Handy–Bessis bounds for the potential −1/r + 0.25r + 6r² + 0.25r⁴ (four dimensions, ℓ = 1)

A particle in four dimensions has H = p² + V(r), with V = −1/r + 0.25r + 6r² + 0.25r⁴ and ħ = 2m = 1. Its angular momentum is ℓ = 1. Bound the lowest level of this sector, E₀.

Bounds, including derived ones, are rounded outwards (lower ones down, upper ones up). Widths and widening factors come from the printed numbers.

The reduced radial function u obeys −u″ + Uu = Eu, with U = 3.75r⁻² − r⁻¹ + 0.25r + 6r² + 0.25r⁴, and vanishes at the origin like r^(5/2). The lowest state has no node, so μₜ = ∫rᵗ Gu dr, with G = r^(5/2), are the moments of a positive measure. For a test function Gh, (H − E)Gh = GR with
  R = −h″ − 5r⁻¹h′ + (0.25r⁴ + 6r² + 0.25r − r⁻¹ − E)h.
At E = E₀, ∫GRu dr = 0. Taking h = rᵗ gives
  0.25μₜ₊₄ + 6μₜ₊₂ + 0.25μₜ₊₁ − Eμₜ − μₜ₋₁ − t(t + 4)μₜ₋₂ = 0
With μ₀ = 1, in terms of E, μ₁, μ₋₁, μ₂ and μ₃,
  μ₄ = 4E − μ₁ + 4μ₋₁ − 24μ₂
  μ₅ = 4 + 4Eμ₁ + 20μ₋₁ − μ₂ − 24μ₃
  μ₆ = 48 − 96E + 28μ₁ − 96μ₋₁ + 576μ₂ + 4Eμ₂ − μ₃
  μ₇ = −96 − 4E + 85μ₁ − 96Eμ₁ − 484μ₋₁ + 52μ₂ + 576μ₃ + 4Eμ₃

Their Hankel matrix must be positive, also when weighted by r⁻¹. For instance,
  μ₂μ₄ − μ₃² = 4Eμ₂ − μ₁μ₂ − 24μ₂² + 4μ₂μ₋₁ − μ₃² ≥ 0
  μ₃μ₅ − μ₄² = −16E² + 8Eμ₁ + 192Eμ₂ + 4μ₃ − 32Eμ₋₁ − μ₁² − 48μ₁μ₂ + 4Eμ₁μ₃ + 8μ₁μ₋₁ − 576μ₂² − μ₂μ₃ + 192μ₂μ₋₁ − 24μ₃² + 20μ₃μ₋₁ − 16μ₋₁² ≥ 0
Where that fails, some h has R > 0, which the integral above forbids at E₀. At E = 11.3,
  h = r² − 3.5r + 3.3
  h′ = 2r − 3.5
  h″ = 2
  R = 0.25r⁶ − 0.875r⁵ + 6.825r⁴ − 20.75r³ + 7.625r² + 39.375r − 45.79 + 14.2r⁻¹
R is positive for r > 0, with minimum 0.19 at r ≈ 0.720. As h > 0 too, the local energy E + R/h exceeds E, and E₀ > 11.3 (Barta).
At E = 14.5,
  h = r⁶ − 11r⁵ + 48.2r⁴ − 104r³ + 106.2r² − 30.64r − 14.75
  h′ = 6r⁵ − 55r⁴ + 192.8r³ − 312r² + 212.4r − 30.64
  h″ = 30r⁴ − 220r³ + 578.4r² − 624r + 212.4
  R = 0.25r¹⁰ − 2.75r⁹ + 18.05r⁸ − 91.75r⁷ + 298.5r⁶ − 461.11r⁵ − 140.3875r⁴ + 1797.51r³ − 3074.46r² + 2518.3925r − 1029.885 + 167.95r⁻¹
R is positive for r > 0, with minimum 0.021 at r ≈ 1.86. Here h changes sign at r ≈ 2.06. Kept only where h < 0, so that hR < 0, the test function is a trial state of energy below E, so E₀ < 14.5.
The table has the best bounds found as more moments are used, each with an exactly checked h. Diagonalization guides the search for E. The interval's width is relative to the first excitation energy in this sector, E₁ − E₀ ≈ 10.8.

moments up to | matrix size | E₀ | width | seconds
r⁴ | 3 | none | — | 0.02
r⁶ | 4 | ≥ 11.5 | — | 0.03
r⁸ | 5 | [13.4, 19.7] | 0.58 | 0.04
r¹⁰ | 6 | [13.8, 14.48] | 0.063 | 0.04
r¹² | 7 | [14.28, 14.47] | 0.018 | 0.04
r¹⁴ | 8 | [14.325, 14.355] | 0.0028 | 0.06
r¹⁶ | 9 | [14.3352, 14.3389] | 3.4×10⁻⁴ | 0.08
r²⁰ | 11 | [14.33792, 14.338043] | 1.1×10⁻⁵ | 0.1
r²⁴ | 13 | [14.3380011, 14.3380028] | 1.6×10⁻⁷ | 0.2

With moments up to r¹⁰: leaving out the matrix weighted by r⁻¹ widens the interval to [6.9, 30.9], by a factor of 35. Any positive factor may multiply both the measure and the test function, which changes the recursion. With moments up to r¹⁰, and factors scaled to the diagonalized state's size:

factor | E₀ | width
exp(−r) | [14.19, 14.68] | 0.045
exp(−3r) | [14.16, 14.371] | 0.020
exp(−8r) | [14.24, 15.6] | 0.13
exp(−0.6r²) | [14.329, 14.374] | 0.0042
exp(−1.4r²) | [14.33758, 14.33822] | 5.9×10⁻⁵
exp(−3r²) | [−635.5, 15.2] | 60

With the factor exp(−1.4r²),
  R = −h″ + (5.6r − 5r⁻¹)h′ + (0.25r⁴ − 1.84r² + 0.25r + 16.8 − r⁻¹ − E)h
  0.25μₜ₊₄ − 1.84μₜ₊₂ + 0.25μₜ₊₁ + [5.6(t + 3) − E]μₜ − μₜ₋₁ − t(t + 4)μₜ₋₂ = 0
At E = 14.15,
  h = r² − 1.4r + 6
  h′ = 2r − 1.4
  h″ = 2
  R = 0.25r⁶ − 0.35r⁵ − 0.34r⁴ + 2.826r³ + 2.46r² − 11.05r + 5.3 + r⁻¹
R is positive for r > 0, with minimum 0.094 at r ≈ 1.01. Also h > 0, so E₀ > 14.15.
At E = 14.344,
  h = r⁴ − r³ − 8.7r² + 10.1r − 65.4
  h′ = 4r³ − 3r² − 17.4r + 10.1
  h″ = 12r² − 6r − 17.4
  R = 0.25r⁸ − 0.25r⁷ − 4.015r⁶ + 4.615r⁵ + 24.264r⁴ − 41.015r³ − 26.9462r² + 94.7156r − 66.3224 + 14.9r⁻¹
R is positive for r > 0, with minimum 0.064 at r ≈ 1.19. Here h changes sign at r ≈ 3.79, so E₀ < 14.344.

moments up to | E₀ with this factor | width | seconds
r⁴ | none | — | 0.02
r⁶ | [14.20, 14.77] | 0.053 | 0.02
r⁸ | [14.328, 14.3421] | 0.0013 | 0.04
r¹⁰ | [14.33758, 14.33822] | 5.9×10⁻⁵ | 0.04
r¹² | [14.3379988, 14.338034] | 3.3×10⁻⁶ | 0.05
r¹⁴ | [14.3380008, 14.3380022] | 1.3×10⁻⁷ | 0.07

Together, these bounds put E₀ in [14.3380011, 14.3380022].

Perturbation theory about the Coulomb potential −15/r, whose lowest state is r^(5/2) exp(−3r), multiplies that state by 1 + h₁ + h₂ + …, with
  h₁ = (8064r − 1880r² − 1040r³ − 45r⁴ − 24r⁵)/2880
  h₂ = (11187556324r² − 5269202960r³ − 1815184665r⁴ + 795562824r⁵ + 202415892r⁶ + 43115760r⁷ + 10403505r⁸ + 509040r⁹ + 108864r¹⁰)/3135283200
Its partial sums, of the terms as rounded, compare with the best bounds on E₀ as follows.

order | energy term | sum | (sum − nearer bound)/(E₁ − E₀)
0 and 1 | 469/30 ≈ 15.63 | 15.63 | 0.12
2 | ≈ −3.62 | 12.01 | −0.22
3 | ≈ 17.70 | 29.71 | 1.4
4 | ≈ −204.53 | −174.82 | −18

Let E* be the lowest level for ℓ = 2. With test functions r^(7/2) exp(−1.4r²) h,
  R = −h″ + (5.6r − 7r⁻¹)h′ + (0.25r⁴ − 1.84r² + 0.25r + 22.4 − r⁻¹ − E)h
  0.25μₜ₊₄ − 1.84μₜ₊₂ + 0.25μₜ₊₁ + [5.6(t + 4) − E]μₜ − μₜ₋₁ − t(t + 6)μₜ₋₂ = 0
  μ₄ = −89.6 + 4E − μ₁ + 4μ₋₁ + 7.36μ₂
  μ₅ = 4 − 112μ₁ + 4Eμ₁ + 28μ₋₁ − μ₂ + 7.36μ₃
  μ₆ = (−372160 + 18400E − 2100μ₁ + 18400μ₋₁ − 50144μ₂ + 2500Eμ₂ − 625μ₃)/625
At E = 19.6,
  h = r² − 1.2r + 8
  h′ = 2r − 1.2
  h″ = 2
  R = 0.25r⁶ − 0.3r⁵ + 0.16r⁴ + 2.458r³ − 1.02r² − 9.08r + 7.6 + 0.4r⁻¹
R is positive for r > 0, with minimum 0.14 at r ≈ 1.18. Also h > 0, so E* > 19.6.
At E = 20.3,
  h = r² − 3r − 4
  h′ = 2r − 3
  h″ = 2
  R = 0.25r⁶ − 0.75r⁵ − 2.84r⁴ + 5.77r³ + 19.91r² − 25.1r − 21.4 + 25r⁻¹
R is positive for r > 0, with minimum 0.56 at r ≈ 1.09. Here h changes sign at r ≈ 4.00, so E* < 20.3.
Moments up to r¹⁴ put E* in [19.7588622, 19.7588639], and E* − E₀ in [5.4208600, 5.4208628].